Free energy of a four-colour vertex model on the square lattice

Each edge of the infinite square lattice has one of the colours a, b, c, d. Counting the distinct colours on its four edges, a vertex has Boltzmann weight 2 with two colours; 1 with three colours or four colours; and is otherwise forbidden. Bound κ = lim Z^(1/N), where Z sums these weights on a rectangle of N vertices, with the outgoing edges free. The free energy per vertex is −kT ln κ.

Bounds are rounded outwards (lower ones down, upper ones up), and the gaps between them come from the printed numbers.

Let λₙ and μₙ be the growth factors of Z per row on an open strip and on a cylinder, with rows of n vertices. Building Z column by column instead uses a matrix S that is symmetric, because the weights are mirror symmetric. Rayleigh's principle for S, with half of a strip as trial vector, gives κ^(n−m) ≥ λₙ/λₘ for even m < n, and tr Sⁿ gives κⁿ ≤ μₙ for even n (Calkin–Wilf).

Each growth factor is the top eigenvalue of a transfer matrix T, in which a row stands for the n edges that lead to the next. Rows equivalent under spatial symmetry or any permutation of the states form one class. Entry (i, j) sums the weights of all rows of class j that can follow one of class i. Rows that are forbidden, or that nothing can follow, are left out.

With no vertices a row is one free edge, so λ₀ = 4.
Strip of 1, on a alone: λ₁ = 84.
Strip of 2, on aa, ab: T = [456 1320; 440 1320], so λ₂ = 888 + 8√11991 ≈ 1764.0.
Cylinder of 2, joined both ways round, on aa, ab: T = [126 330; 110 330], so μ₂ = 228 + 4√2919 ≈ 444.11.
Strip of 3, on aaa, aab, aba, abc: T = [2496 14304 6960 13776; 2384 14080 6912 13840; 2320 13824 6976 13776; 2296 13840 6888 13840] maps (2, 2, 2, 2) to (75072, 74432, 73792, 73728), so 73728/2 ≤ λ₃ ≤ 75072/2. Numerically, λ₃ ≈ 37045.
Cylinder of 3, on aaa, aab, abc: T = [642 5382 3432; 598 5250 3448; 572 5172 3440] maps (2, 2, 2) to (18912, 18592, 18368), so 18368/2 ≤ μ₃ ≤ 18912/2. Numerically, μ₃ ≈ 9264.6.

Each eigenvalue lies between a Rayleigh quotient and the largest ratio (Tv)ᵢ/vᵢ of a positive vector (Collatz–Wielandt), and what follows uses those enclosures unrounded, or the exact values. The table takes the best m, and gives the least gap so far in ln κ over the estimated entropy, Δ ≈ 2.70 per vertex. The time at n = 5 includes finding μ₅.
n | m | κ ≥ | κ ≤ | gap/Δ | time
1 | 0 | 21.0000 | – | – | <0.01 s
2 | 0 | 21.0001 | 21.0740 | 0.13% | <0.01 s
3 | 2 | 21.0003 | – | 0.13% | <0.01 s
4 | 2 | 21.000328 | 21.000416 | 0.00016% | 0.02 s
5 | 4 | 21.000328 | – | 0.00016% | 0.06 s
6 | 4 | 21.00032829 | 21.00032844 | 2.6×10⁻⁷% | 0.4 s

Altogether 3.0445380704 ≤ ln κ ≤ 3.0445380777. With all weights raised to the powers 1 ∓ 0.0002, μ₆ gives κ ≤ 20.99887254 and κ ≤ 21.00178454. As ln κ is convex in that power, chords to κ ≥ 21.00032829 bound its slope, the mean log weight per vertex: 0.346613 ≤ ⟨ln w⟩ ≤ 0.346709. So the entropy has 2.697829 ≤ ln κ − ⟨ln w⟩ ≤ 2.697926.